Rotating before bounding: the XYZ model on a triangle

Each site has a spin ½ with Pauli matrices X, Y, Z, and a string is a product of these. Enclose the lowest eigenvalue E₀ of
  (a) H = X₁X₂ − X₁X₃ + X₂X₃ − 3Y₁Y₂ − Y₁Y₃ − 3Y₂Y₃ + 2Z₁Z₂ + Z₁Z₃ + 2Z₂Z₃
  (b) H = −X₁X₂ − X₁X₃ − X₂X₃ − Y₁Y₂ − Y₁Y₃ − Y₂Y₃ + 2Z₁Z₂ + 2Z₁Z₃ + 2Z₂Z₃

Bounds, including intermediate ones, are rounded outwards (lower ones down, upper ones up). Percentages come from the rounded numbers as printed.

(a) A sum Σ aP of mutually anticommuting strings squares to Σ a², so it is at least −√(Σ a²). Splitting the terms into such groups,
  X₁X₂ + Z₁Z₃ − 3Y₂Y₃ ≥ −√(1 + 1 + 9) = −√11
  2Z₁Z₂ + X₂X₃ − Y₁Y₃ ≥ −√(4 + 1 + 1) = −√6
  −3Y₁Y₂ − X₁X₃ + 2Z₂Z₃ ≥ −√(9 + 1 + 4) = −√14
and E₀ ≥ −√6 − √11 − √14 ≥ −9.5078.

A unitary U = exp(iθG/2) keeps the spectrum but changes this bound, so G and θ can be chosen to improve it. A string P that anticommutes with G becomes U†PU = cP + i·sPG, where c = cos θ and s = sin θ. G = Y₁Z₂X₃ with c = 0.6, s = 0.8 sends
  −X₁X₃ → −0.6X₁X₃ + 0.8Z₁Z₂, X₂X₃ → 0.6X₂X₃ + 0.8Y₁Y₂, −3Y₁Y₂ → −1.8Y₁Y₂ + 2.4X₂X₃, −Y₁Y₃ → −0.6Y₁Y₃ − 0.8Z₂Z₃, 2Z₁Z₂ → 1.2Z₁Z₂ + 1.6X₁X₃, 2Z₂Z₃ → 1.2Z₂Z₃ − 1.6Y₁Y₃
and gives H′ = X₁X₂ + X₁X₃ + 2Z₁Z₂ + 3X₂X₃ − Y₁Y₂ − 2.2Y₁Y₃ + 0.4Z₂Z₃ − 3Y₂Y₃ + Z₁Z₃.
G = Z₁X₂Y₃ with c = 0.6, s = 0.8 sends
  X₁X₂ → 0.6X₁X₂ + 0.8Y₁Y₃, 2Z₁Z₂ → 1.2Z₁Z₂ − 1.6Y₂Y₃, 3X₂X₃ → 1.8X₂X₃ − 2.4Z₁Z₃, −2.2Y₁Y₃ → −1.32Y₁Y₃ + 1.76X₁X₂, −3Y₂Y₃ → −1.8Y₂Y₃ − 2.4Z₁Z₂, Z₁Z₃ → 0.6Z₁Z₃ + 0.8X₂X₃
and gives H″ = 2.36X₁X₂ − 0.52Y₁Y₃ + X₁X₃ − 1.2Z₁Z₂ − 3.4Y₂Y₃ + 2.6X₂X₃ − 1.8Z₁Z₃ − Y₁Y₂ + 0.4Z₂Z₃.
G = Y₁Z₂X₃ with c = 0.96, s = 0.28 sends
  −0.52Y₁Y₃ → −0.4992Y₁Y₃ − 0.1456Z₂Z₃, X₁X₃ → 0.96X₁X₃ − 0.28Z₁Z₂, −1.2Z₁Z₂ → −1.152Z₁Z₂ − 0.336X₁X₃, 2.6X₂X₃ → 2.496X₂X₃ + 0.728Y₁Y₂, −Y₁Y₂ → −0.96Y₁Y₂ + 0.28X₂X₃, 0.4Z₂Z₃ → 0.384Z₂Z₃ − 0.112Y₁Y₃
and gives H‴ = 2.36X₁X₂ − 0.6112Y₁Y₃ + 0.2384Z₂Z₃ + 0.624X₁X₃ − 1.432Z₁Z₂ − 3.4Y₂Y₃ + 2.776X₂X₃ − 0.232Y₁Y₂ − 1.8Z₁Z₃.

Grouping again,
  2.36X₁X₂ − 1.8Z₁Z₃ − 3.4Y₂Y₃ ≥ −4.514
  −1.432Z₁Z₂ + 2.776X₂X₃ − 0.6112Y₁Y₃ ≥ −3.183
  −0.232Y₁Y₂ + 0.624X₁X₃ + 0.2384Z₂Z₃ ≥ −0.708
so E₀ ≥ −8.405.

For an upper bound, use the original H and take the state (unnormalized, with Z = 1 on ↑):
  2|↑↑↑⟩ − 3|↑↓↓⟩ − 3|↓↑↓⟩ − 3|↓↓↑⟩ on sites 1, 2 and 3, with ⟨X₁X₂⟩ = ⟨X₁X₃⟩ = ⟨X₂X₃⟩ = 6/31, ⟨Y₁Y₂⟩ = ⟨Y₁Y₃⟩ = ⟨Y₂Y₃⟩ = 30/31, ⟨Z₁Z₂⟩ = ⟨Z₁Z₃⟩ = ⟨Z₂Z₃⟩ = −5/31
This gives ⟨H⟩ = 6/31 − 6/31 + 6/31 − 3·(30/31) − 30/31 − 3·(30/31) + 2·(−5/31) − 5/31 + 2·(−5/31) = −229/31 ≤ −7.3870.

Hence −8.405 ≤ E₀ ≤ −7.3870, a gap of 14% of the trial energy's depth below the spectrum's mean (at 0). Numerically (uncertified) E₀ ≈ −7.3993, so the lower bound has 99% of the slack.

(b) Grouping the terms,
  −X₁X₂ + 2Z₁Z₃ − Y₂Y₃ ≥ −√(1 + 4 + 1) = −√6
  2Z₁Z₂ − X₂X₃ − Y₁Y₃ ≥ −√(4 + 1 + 1) = −√6
  −Y₁Y₂ − X₁X₃ + 2Z₂Z₃ ≥ −√(1 + 1 + 4) = −√6
and E₀ ≥ −3√6 ≥ −7.3485.

G = Y₁Z₂X₃ with c = 0.6, s = −0.8 sends
  −X₁X₃ → −0.6X₁X₃ − 0.8Z₁Z₂, −X₂X₃ → −0.6X₂X₃ + 0.8Y₁Y₂, −Y₁Y₂ → −0.6Y₁Y₂ − 0.8X₂X₃, −Y₁Y₃ → −0.6Y₁Y₃ + 0.8Z₂Z₃, 2Z₁Z₂ → 1.2Z₁Z₂ − 1.6X₁X₃, 2Z₂Z₃ → 1.2Z₂Z₃ + 1.6Y₁Y₃
and gives H′ = −X₁X₂ − 2.2X₁X₃ + 0.4Z₁Z₂ − 1.4X₂X₃ + 0.2Y₁Y₂ + Y₁Y₃ + 2Z₂Z₃ − Y₂Y₃ + 2Z₁Z₃.
G = Z₁X₂Y₃ with c = 0.6, s = −0.8 sends
  −X₁X₂ → −0.6X₁X₂ + 0.8Y₁Y₃, 0.4Z₁Z₂ → 0.24Z₁Z₂ + 0.32Y₂Y₃, −1.4X₂X₃ → −0.84X₂X₃ − 1.12Z₁Z₃, Y₁Y₃ → 0.6Y₁Y₃ + 0.8X₁X₂, −Y₂Y₃ → −0.6Y₂Y₃ + 0.8Z₁Z₂, 2Z₁Z₃ → 1.2Z₁Z₃ − 1.6X₂X₃
and gives H″ = 0.2X₁X₂ + 1.4Y₁Y₃ − 2.2X₁X₃ + 1.04Z₁Z₂ − 0.28Y₂Y₃ − 2.44X₂X₃ + 0.08Z₁Z₃ + 0.2Y₁Y₂ + 2Z₂Z₃.

Grouping again,
  0.2X₁X₂ + 0.08Z₁Z₃ − 0.28Y₂Y₃ ≥ −0.354
  1.04Z₁Z₂ − 2.44X₂X₃ + 1.4Y₁Y₃ ≥ −3
  0.2Y₁Y₂ − 2.2X₁X₃ + 2Z₂Z₃ ≥ −2.98
so E₀ ≥ −6.334.

For an upper bound, use the original H and take the state:
  |↑↓↓⟩ + |↓↑↓⟩ + |↓↓↑⟩ on sites 1, 2 and 3, with ⟨X₁X₂⟩ = ⟨X₁X₃⟩ = ⟨Y₁Y₂⟩ = ⟨Y₁Y₃⟩ = ⟨X₂X₃⟩ = ⟨Y₂Y₃⟩ = 2/3, ⟨Z₁Z₂⟩ = ⟨Z₁Z₃⟩ = ⟨Z₂Z₃⟩ = −1/3
This gives ⟨H⟩ = −2/3 − 2/3 − 2/3 − 2/3 − 2/3 − 2/3 + 2·(−1/3) + 2·(−1/3) + 2·(−1/3) = −6.

Hence −6.334 ≤ E₀ ≤ −6, a gap of 5.6% of the trial energy's depth below the spectrum's mean (at 0). Numerically E₀ ≈ −6.0000, so the lower bound has all of the slack.